Weighted clusters for a compass–Γ-type model on the frustrated bilayer honeycomb lattice, K = (−1, −1, −1), Γ = −0.3

Spins 1/2 with Pauli matrices σ = (X, Y, Z) sit on the infinite frustrated bilayer honeycomb lattice. Its 2D cell has four sites (A1 to A4), and A3(−1,0) is A3 shifted by (−1,0) cells. Each cell's 14 bonds form three symmetry classes:
class 1, K₁ = −1: x-bonds A1–A3, A1–A3(−1,0), A1–A3(0,−1), A2–A4, A2–A4(1,0), A2–A4(0,1) (in a layer, making separate nets)
class 2, K₂ = −1: y-bonds A1–A4, A2–A3 (rungs, making dimers)
class 3, K₃ = −1: z-bonds A1–A2, A1–A2(−1,0), A1–A2(0,−1), A3–A4, A3–A4(1,0), A3–A4(0,1) (diagonals between the layers, making separate nets)
H = Σ K σᵞᵢσᵞⱼ + Γ Σ (σᵅᵢσᵝⱼ + σᵝᵢσᵅⱼ) counts each bond once, with Γ = −0.3. Here γ is the bond's own axis, and α and β are the other two. Bound the ground-state energy per site, e.

Bounds are rounded outwards (lower ones down, upper ones up). Unless stated otherwise, gaps and percentages come from the printed numbers.

Let k₁, k₂, k₃ be the means of ⟨σᵞσᵞ⟩ over each class and g₁, g₂, g₃ those of ⟨σᵅσᵝ + σᵝσᵅ⟩ over each class. Then e = −1.5 k₁ − 0.5 k₂ − 1.5 k₃ − 0.45 g₁ − 0.15 g₂ − 0.45 g₃. One bond is diagonal in Bell states, with levels 1, 1, −0.4, −1.6. Term by term, e ≥ −(7/2) × 1.6 = −5.6000.

Any state bounds e from above. These repeat a unit along the given cell vectors, perhaps with commuting or disjoint gates on top, so that interval arithmetic can evaluate them on the infinite lattice.
optimized unit | repeated by | e ≤
four unentangled spins | (1,0) (0,1) | −1.9326
four spins with 14 commuting gates exp(−iθSᶻSᶻ), one a bond, in local axes | (1,0) (0,1) | −2.1548
one 16-site cluster | (2,0) (0,2) | −2.1163
one 12-site cluster joined by three 4-site gates | (1,1) (1,−2) | −2.1862

For Anderson's cluster bound, spread one cell's total couplings, −6 for k₁, −2 for k₂, −6 for k₃, −1.8 for g₁, −0.6 for g₂ and −1.8 for g₃, over the matching terms in a cluster, to make an operator W. Averaged over its symmetry copies, ⟨W⟩ = 4e in the ground state, so e ≥ λ/4 for its lowest eigenvalue λ. The weights can be tuned, and other terms added with weights that cancel over equivalent places, since neither changes that average. These are five of 29 clusters tried with tuned weights, each the best trade-off of bound and simplicity in its size range, except IV, picked as a weaker contrast:
I, A1 with four of its seven neighbours: A1, A4, A3(−1,0), A3(0,−1), A2
II, A1 with six of its seven neighbours: A1, A3, A4, A3(−1,0), A3(0,−1), A2(−1,0), A2(0,−1)
III, a class-2 bond with its six neighbours: A1, A4, A2, A3, A2(−1,0), A2(0,−1), A3(−1,0), A3(0,−1)
IV, a class-3 bond with six of its ten neighbours: A1, A2, A3, A4, A1(1,0), A1(0,1), A2(−1,0), A2(0,−1)
V, A1 with its seven neighbours and two further sites: A1, A3, A4, A2, A3(−1,0), A3(0,−1), A2(−1,0), A2(0,−1), A1(−1,0), A1(0,−1)

The table has certified lower bounds on e, with the number of free weights in brackets. The gap is from a row's best bound to the best trial state's energy, relative to that energy's magnitude, 2.1862.
cluster | sites | bonds by class | equal weights | tuned weights | added pair terms | added four-site terms | gap | seconds
I | 5 | 3+1+3 | −2.7104 | −2.6918 (4) | −2.5827 (32) | −2.5514 (68) | 17% | 0.4
II | 7 | 5+3+5 | −2.4551 | −2.3965 (10) | −2.3309 (86) | not run | 6.6% | 2
III | 8 | 6+4+6 | −2.4001 | −2.3260 (2) | −2.2792 (13) | −2.2670 (31) | 3.7% | 0.8
IV | 8 | 6+2+6 | −2.6071 | −2.4622 (6) | −2.3527 (45) | not run | 7.6% | 2
V | 10 | 8+4+8 | −2.4538 | −2.3126 (20) | not run | not run | 5.8% | 3
On III, tuned weights close 35% of the gap from −2.4001, added pair terms 22% and added four-site terms 5.7%. The 7 sites of II beat the 8 of IV by 0.0218.

Number the sites of III from 1 to 8. Each row's terms share its weight evenly.
for | terms | equal weight | mean in a ground state of that W | tuned weight
k₁ | 1–4, 1–7, 1–8, 2–3, 2–5, 2–6 | −6 | 0.479 | −6
k₂ | 1–2 | −0.5 | 0.098 | −1.4
k₂ | 3–4, 5–7, 6–8 | −1.5 | 0.406 | −0.6
k₃ | 1–3, 1–5, 1–6, 2–4, 2–7, 2–8 | −6 | 0.479 | −6
g₁ | 1–4, 1–7, 1–8, 2–3, 2–5, 2–6 | −1.8 | 0.740 | −1.8
g₂ | 1–2 | −0.15 | 0.391 | −0.6
g₂ | 3–4, 5–7, 6–8 | −0.45 | 1.044 | 0
g₃ | 1–3, 1–5, 1–6, 2–4, 2–7, 2–8 | −1.8 | 0.740 | −1.8
Equal weights let k₂ be 0.098 on 1–2 but 0.406 on the equivalent 3–4. Tuning gives these two terms the weights −1.4 and −0.20, and both means become 0.262 in a mixture of the tuned W's lowest states. With these rounded weights, interval Cholesky factorization proves W ≥ −9.3041, so e ≥ −2.3261. The table's −2.3260 comes from a separate certificate, with the weights tuned to seven decimals.

That optimum still tells apart operators that the lattice makes equivalent. Added terms equalize the sets (a), (b) and (c) in turn, each the best of up to four tried, using three of the eleven further free weights.
set | added terms | mean just before its turn | weight
(a) | X₁X₂ | 0.169 | −0.88
(a) | X₃X₄, X₅X₇, X₆X₈ | 0.278 | 0.88
(b) | Z₁Z₂ | 0.188 | −0.9
(b) | Z₃Z₄, Z₅Z₇, Z₆Z₈ | 0.379 | 0.9
(c) | Y₁Z₃, Y₁Z₅, Y₁Z₆, Y₂Z₄, Y₂Z₇, Y₂Z₈ | 0.115 | −0.74
(c) | Z₁Y₃, Z₂Y₄, Z₁Y₅, Z₁Y₆, Z₂Y₇, Z₂Y₈ | 0.184 | 0.74
The eight earlier weights are now −6, −1.45, −0.55, −6, −1.8, −0.73, 0.13, −1.8. With this rounding, W ≥ −9.1510, so e ≥ −2.2878, a gain of 0.0383. With unrounded weights, the three steps bring 14%, 70% and 16% of the gain. The table's −2.2792 comes from a separate certificate, with all 13 free weights tuned to seven decimals.

The best lower bound is the table's entry for III with added four-site terms, whose certificate isn't printed. So −2.2670 ≤ e ≤ −2.1862, which is 0.2536 to 0.3344 below the unentangled state's −1.9326. Diagonalizing 16 sites with periods (2,−2) (1,1) gives an uncertified −2.2017.
uncertified mean | optimum of cluster III | best trial state | difference × coefficient in e
k₁ | 0.4731 | 0.4333 | 0.0597
k₂ | 0.2430 | 0.2711 | −0.0141
k₃ | 0.4731 | 0.4326 | 0.0608
g₁ | 0.6942 | 0.6923 | 0.0009
g₂ | 0.6757 | 0.8556 | −0.0270
g₃ | 0.6942 | 0.6929 | 0.0006
The last column adds up to 0.0809, which differs from cluster III's gap of 0.0808 owing to rounding.

Retuning cluster III, without added terms, at other values of Γ gives these bounds, beside some of its uncertified means:
Γ | e ≥ | g₁ | g₂ | g₃
−0.9 | −4.0314 | 0.85 | 0.74 | 0.85
−0.7 | −3.4498 | 0.84 | 0.74 | 0.84
−0.5 | −2.8774 | 0.82 | 0.74 | 0.82
−0.1 | −1.9098 | 0.40 | 0.35 | 0.40
0.1 | −1.8854 | −0.33 | 0.14 | −0.33
0.5 | −2.6012 | −0.80 | 0.32 | −0.80
Used as a trial state at another Γ, the original ground state has energy e + (1.5 g₁ + 0.5 g₂ + 1.5 g₃)(Γ + 0.3), which can't be below that row's bound. Since e ≤ −2.1862, Γ = −0.1 gives 1.5 g₁ + 0.5 g₂ + 1.5 g₃ ≥ (−1.9098 + 2.1862)/0.2 ≥ 1.382 and Γ = −0.9 gives 1.5 g₁ + 0.5 g₂ + 1.5 g₃ ≤ (−4.0314 + 2.1862)/(−0.6) ≤ 3.076.